Pairing of 8 active electrons in shells of a circular disc: quasi-spin bounds

Above nine frozen levels, the model keeps five levels at ε = 0, 1.8, 2.2, 2.6, 4.5 (in model units), with room for Ω = 2, 2, 2, 2, 2 time-reversed pairs. All 8 electrons are paired (seniority 0). With p_j pairs in level j, and S₊ = Σ S_j₊ creating a pair in any state,
H = 3.6 p₂ + 4.4 p₃ + 5.2 p₄ + 9 p₅ − G S₊S₋, G = 0.5.
Bound the lowest energy E in this sector.

Bounds are rounded outwards (lower ones down, upper ones up), and the terms that go into them to the safe side. Gaps come from the printed numbers, unless stated otherwise.

The levels are quasi-spins 1, 1, 1, 1, 1, with S_j₊S_j₋ = p_j(Ω_j − p_j + 1). The Fermi sea p = (2, 2, 0, 0, 0) gives E ≤ 7.2 − 0.5·(2·1 + 2·1) = 5.2. The total quasi-spin is ≤ 5, so its Casimir gives S₊S₋ ≤ 4·7 = 28 and E ≥ 7.2 − 0.5·28 = −6.8. The state φ that attains 28 fills each level to 2/5, and has energy (2/5)·44.4 − 14 ≤ 3.76.

Cauchy–Schwarz. With weights w = 0.24, 0.23, 0.23, 0.19, 0.11 of sum 1, S₊S₋ ≤ Σ S_j₊S_j₋/w_j, so H ≥ Σ f_j(p_j) with convex f_j:
f₁ = −(0.5/0.24) p(3 − p), increments −4.17, 0
f₂ = 3.6 p − (0.5/0.23) p(3 − p), increments −0.75, 3.60
f₃ = 4.4 p − (0.5/0.23) p(3 − p), increments 0.05, 4.40
f₄ = 5.2 p − (0.5/0.19) p(3 − p), increments −0.06, 5.20
f₅ = 9 p − (0.5/0.11) p(3 − p), increments −0.09, 9.00
The 4 smallest increments end at −0.06 (next: 0) and give p = (1, 1, 0, 1, 1), so E ≥ −4.167 − 0.748 + 0 − 0.064 − 0.091 ≥ −5.07.

Schur complement. The state φ draws 4 of 10 places without replacement, so its energy variance is (4·6/9)·[280.72/10 − (44.4/10)²] ≤ 22.29. Orthogonal to φ the quasi-spin is ≤ 4, so S₊S₋ ≤ 3·6 and H ≥ 7.2 − 0.5·18 = −1.8. The lower root of (3.76 − E)(−1.8 − E) = 22.29 gives E ≥ −4.50.

Two-level pieces. Write H as a sum of four pieces, each with one step of the spectrum and a share of G, so that E is at least the sum of their minima. With q pairs above level k, a piece is tridiagonal in q, for two quasi-spins that Perron–Frobenius makes maximal.
k | piece | quasi-spins | q | lowest ≥
1 | 3.6 q − 0.245 S₊S₋ | 1, 4 | 2 to 4 | 2.558
2 | 0.8 q − 0.085 S₊S₋ | 2, 3 | 0 to 4 | −0.965
3 | 0.8 q − 0.07 S₊S₋ | 3, 2 | 0 to 4 | −1.200
4 | 3.8 q − 0.1 S₊S₋ | 4, 1 | 0 to 2 | −2.104
Piece 1 has diagonal (3.28, 5.9, 9.5) and off-diagonal −0.245·(6, √40). Shifted by −2.558, its pivots are 0.722, 0.349, 0.064 > 0.
Piece 2 has diagonal (−0.34, −0.22, 0.24, 1.04, 2.18) and off-diagonal −0.085·(√24, √60, √72, √48). Shifted by 0.965, its pivots are 0.625, 0.468, 0.278, 0.133, 0.53 > 0.
Piece 4 has diagonal (−2, 1.8, 6) and off-diagonal −0.1·(√40, 6). Shifted by 2.104, its pivots are 0.104, 0.0578, 1.9 > 0.
Summing all four, E ≥ −1.72.

Barta. No off-diagonal element of H is positive, so E is at least the least local energy Hψ/ψ of any ψ > 0. With the amplitude Π x_j^p_j on each placement of the 4 pairs, Hψ/ψ = Σ 2ε_j p_j − G[4 + (Σ p_j/x_j)(Σ (Ω_j − p_j) x_j)]. For x = 1, 0.541, 0.438, 0.364, 0.243, the five lowest of the 45 fillings p and the highest are
(0, 0, 0, 2, 2): 28.4 − 0.5·(4 + 13.725·3.958) ≥ −0.77
(2, 0, 0, 2, 0): 10.4 − 0.5·(4 + 7.495·2.444) ≥ −0.76
(2, 2, 0, 0, 0): 7.2 − 0.5·(4 + 5.697·2.09) ≥ −0.76
(0, 0, 2, 2, 0): 19.2 − 0.5·(4 + 10.061·3.568) ≥ −0.75
(2, 0, 2, 0, 0): 8.8 − 0.5·(4 + 6.567·2.296) ≥ −0.74
(2, 0, 0, 0, 2): 18 − 0.5·(4 + 10.2305·2.686) ≥ 2.26
So E ≥ −0.77.

The projected BCS state (S₁₊ + 0.48 S₂₊ + 0.4 S₃₊ + 0.33 S₄₊ + 0.18 S₅₊)⁴|0⟩/4! has a squared norm of about 0.720, the t⁴ coefficient of (1 + t)² (1 + 0.2304 t)² (1 + 0.16 t)² (1 + 0.1089 t)² (1 + 0.0324 t)². It has ⟨p⟩ ≈ 1.64, 0.926, 0.722, 0.535, 0.181 and, from unrounded values, Σ 2ε_j⟨p_j⟩ ≤ 10.9245 and ⟨S₊S₋⟩ ≥ 22.0751, so E ≤ 10.9245 − 0.5·22.0751 ≤ −0.113. Barta's least and greatest local energies Hψ/ψ for a converged ψ > 0 (45 components, 10 ms) give −0.124 ≤ E ≤ −0.123, with ⟨p⟩ ≈ 1.64, 0.927, 0.711, 0.540, 0.181. That upper bound is a gain of 5.323 on the sea, of which this projected state misses 0.19%.

The column G = 0.5 gives the gap from each lower bound above to −0.123, as a share of that gain. The other two use their own gains, and retuned, unrounded bounds.
method | G = 0.125 | G = 0.5 | G = 2 | time
Casimir | 932% | 125% | 25% | <1 ms
Cauchy–Schwarz | 404% | 93% | 63% | 30 ms
Schur | 1181% | 82% | 2.2% | <1 ms
two-level pieces | 237% | 30% | 1.9% | 60 ms
Barta | 80% | 12% | 0.77% | 30 ms